Low levels of a potential that changes its power, bounded by tangent power laws

In the continuum in three dimensions, H = −∇² + V(r) (ħ = 1, mass ½), with V(r) = 30r²/√(1 + r²). A level (n,ℓ) has n radial nodes and angular momentum ℓ. Bound (0,0), (0,1), (0,2), (1,1), (0,3), (2,0), (1,2), (2,1) and (3,0), with errors relative to each level's kinetic energy.

Bounds are rounded outwards (lower ones down, upper ones up). Errors and gaps come from the printed numbers.

Here V′ = 30r(2 + r²)/(1 + r²)^(3/2) is positive, and V″ = −30(r² − 2)/(1 + r²)^(5/2). If V is a convex function of h(r), each tangent c + a h lies below V and bounds every level from below, by min–max. Concavity gives upper bounds. Any contact radius t is valid. The tables round the best t, and give the tangent's a and c, the level in the potential a h, and the bound that results. Errors are measured from the middle of the node count's intervals, in the last table.

For h = −1/r, rV″ + 2V′ = 30r(6 + 5r² + 2r⁴)/(1 + r²)^(5/2) is positive, so V is convex in h. Then a = 30t³(2 + t²)/(1 + t²)^(3/2) and c = 30t²(3 + 2t²)/(1 + t²)^(3/2). The Coulomb levels give E ≥ c − 0.25a²/N², with N = n + ℓ + 1. This is best where t³V′ = 30t⁴(2 + t²)/(1 + t²)^(3/2) equals 2N².
level | N | t | a | c | level of a h | lower | error
(0,0) | 1 | 0.45 | 4.566 | 15.687 | −5.212 | 10.47 | 65%
(0,1) | 2 | 0.66 | 12.21 | 29.41 | −9.32 | 20.0 | 37%
(0,2) | 3 | 0.84 | 21.60 | 41.92 | −12.96 | 28.9 | 25%
(1,1) | 3 | 0.84 | 21.60 | 41.92 | −12.96 | 28.9 | 64%
(0,3) | 4 | 1 | 31.82 | 53.03 | −15.82 | 37.2 | 18%
(2,0) | 3 | 0.84 | 21.60 | 41.92 | −12.96 | 28.9 | 92%
(1,2) | 4 | 1 | 31.82 | 53.03 | −15.82 | 37.2 | 49%
(2,1) | 4 | 1 | 31.82 | 53.03 | −15.82 | 37.2 | 74%
(3,0) | 4 | 1 | 31.82 | 53.03 | −15.82 | 37.2 | 94%

For h = r², rV″ − V′ = −30r³(4 + r²)/(1 + r²)^(5/2) is negative, so V is concave in h. Then a = 15(2 + t²)/(1 + t²)^(3/2) and c = 15t⁴/(1 + t²)^(3/2). The oscillator gives E ≤ c + M√a, with M = 4n + 2ℓ + 3. This is best where t³V′ = 30t⁴(2 + t²)/(1 + t²)^(3/2) equals 0.5M².
level | M | t | a | c | level of a h | upper | error
(0,0) | 3 | 0.56 | 23.051 | 0.980 | 14.403 | 15.39 | 7.4%
(0,1) | 5 | 0.75 | 19.680 | 2.430 | 22.181 | 24.62 | 6.5%
(0,2) | 7 | 0.92 | 17.018 | 4.283 | 28.877 | 33.16 | 5.7%
(1,1) | 9 | 1.08 | 14.895 | 6.40 | 34.73 | 41.2 | 13%
(0,3) | 9 | 1.08 | 14.895 | 6.400 | 34.735 | 41.14 | 5.1%
(2,0) | 11 | 1.23 | 13.23 | 8.62 | 40.01 | 48.7 | 16%
(1,2) | 11 | 1.23 | 13.23 | 8.62 | 40.01 | 48.7 | 12%
(2,1) | 13 | 1.37 | 11.92 | 10.83 | 44.88 | 55.8 | 16%
(3,0) | 15 | 1.51 | 10.807 | 13.13 | 49.31 | 62.5 | 17%

For h = √r, rV″ + V′/2 = 15r(6 + r² + r⁴)/(1 + r²)^(5/2) is positive, so V is convex in h. Then a = 60t^(3/2) (2 + t²)/(1 + t²)^(3/2) and c = −30t²(3 + t²)/(1 + t²)^(3/2). By scaling, E ≥ c + ε a^(4/5), where ε is a node-count bound for −∇² + √r.
level | ε | t | a | c | level of a h | lower | error
(0,0) | 1.8333 | 0.52 | 35.674 | −18.528 | 31.997 | 13.46 | 21%
(0,1) | 2.3004 | 0.71 | 48.728 | −28.728 | 51.526 | 22.7 | 12%
(0,2) | 2.6575 | 0.89 | 58.631 | −37.561 | 69.020 | 31.45 | 6.6%
(1,1) | 2.8543 | 0.99 | 63.21 | −42.00 | 78.73 | 36.7 | 15%
(0,3) | 2.9544 | 1.05 | 65.6966 | −44.509 | 84.043 | 39.53 | 4.5%
(2,0) | 3.0511 | 1.1 | 67.63 | −46.52 | 88.83 | 42.3 | 19%
(1,2) | 3.1203 | 1.14 | 69.10 | −48.07 | 92.42 | 44.3 | 11%
(2,1) | 3.2858 | 1.24 | 72.503 | −51.78 | 101.14 | 49.3 | 16%
(3,0) | 3.4521 | 1.35 | 75.866 | −55.60 | 110.18 | 54.5 | 18%

A validated node count gives the true levels. They are shown with the gap between the best bounds above, the uncertified kinetic energy and mean radius, and the local power 1 + rV″/V′ there:
level | E between | envelope gap | ⟨T⟩ | ⟨r⟩ | power
(0,0) | 14.889 and 14.890 | 28% | 6.80 | 0.528 | 1.59
(0,1) | 23.929 and 23.930 | 18% | 10.6 | 0.729 | 1.38
(0,2) | 32.367 and 32.368 | 12% | 13.9 | 0.904 | 1.23
(1,1) | 39.17 and 39.18 | 28% | 16.1 | 1.03 | 1.15
(0,3) | 40.282 and 40.283 | 9.5% | 16.9 | 1.06 | 1.13
(2,0) | 45.832 and 45.833 | 35% | 18.4 | 1.16 | 1.08
(1,2) | 46.436 and 46.437 | 23% | 18.8 | 1.19 | 1.07
(2,1) | 52.52 and 52.53 | 31% | 20.7 | 1.31 | 1.03
(3,0) | 58.53 and 58.54 | 35% | 22.7 | 1.43 | 1.00

Of the eight steps between these levels in order of energy, the envelopes prove (0,0) < (0,1), (0,1) < (0,2), (0,2) < (1,1), (0,3) < (2,0) and (1,2) < (2,1). Convexity in −1/r itself (Baumgartner–Grosse–Martin) puts (1,1) above (0,2), (2,0) above (1,1), (1,2) above (0,3), (2,1) above (1,2) and (3,0) above (2,1), in fact by 6.8, 6.7, 6.2, 6.1 and 6.0. Concavity in r² puts (1,1) below (0,3) and (2,0) below (1,2), in fact by 1.1 and 0.60.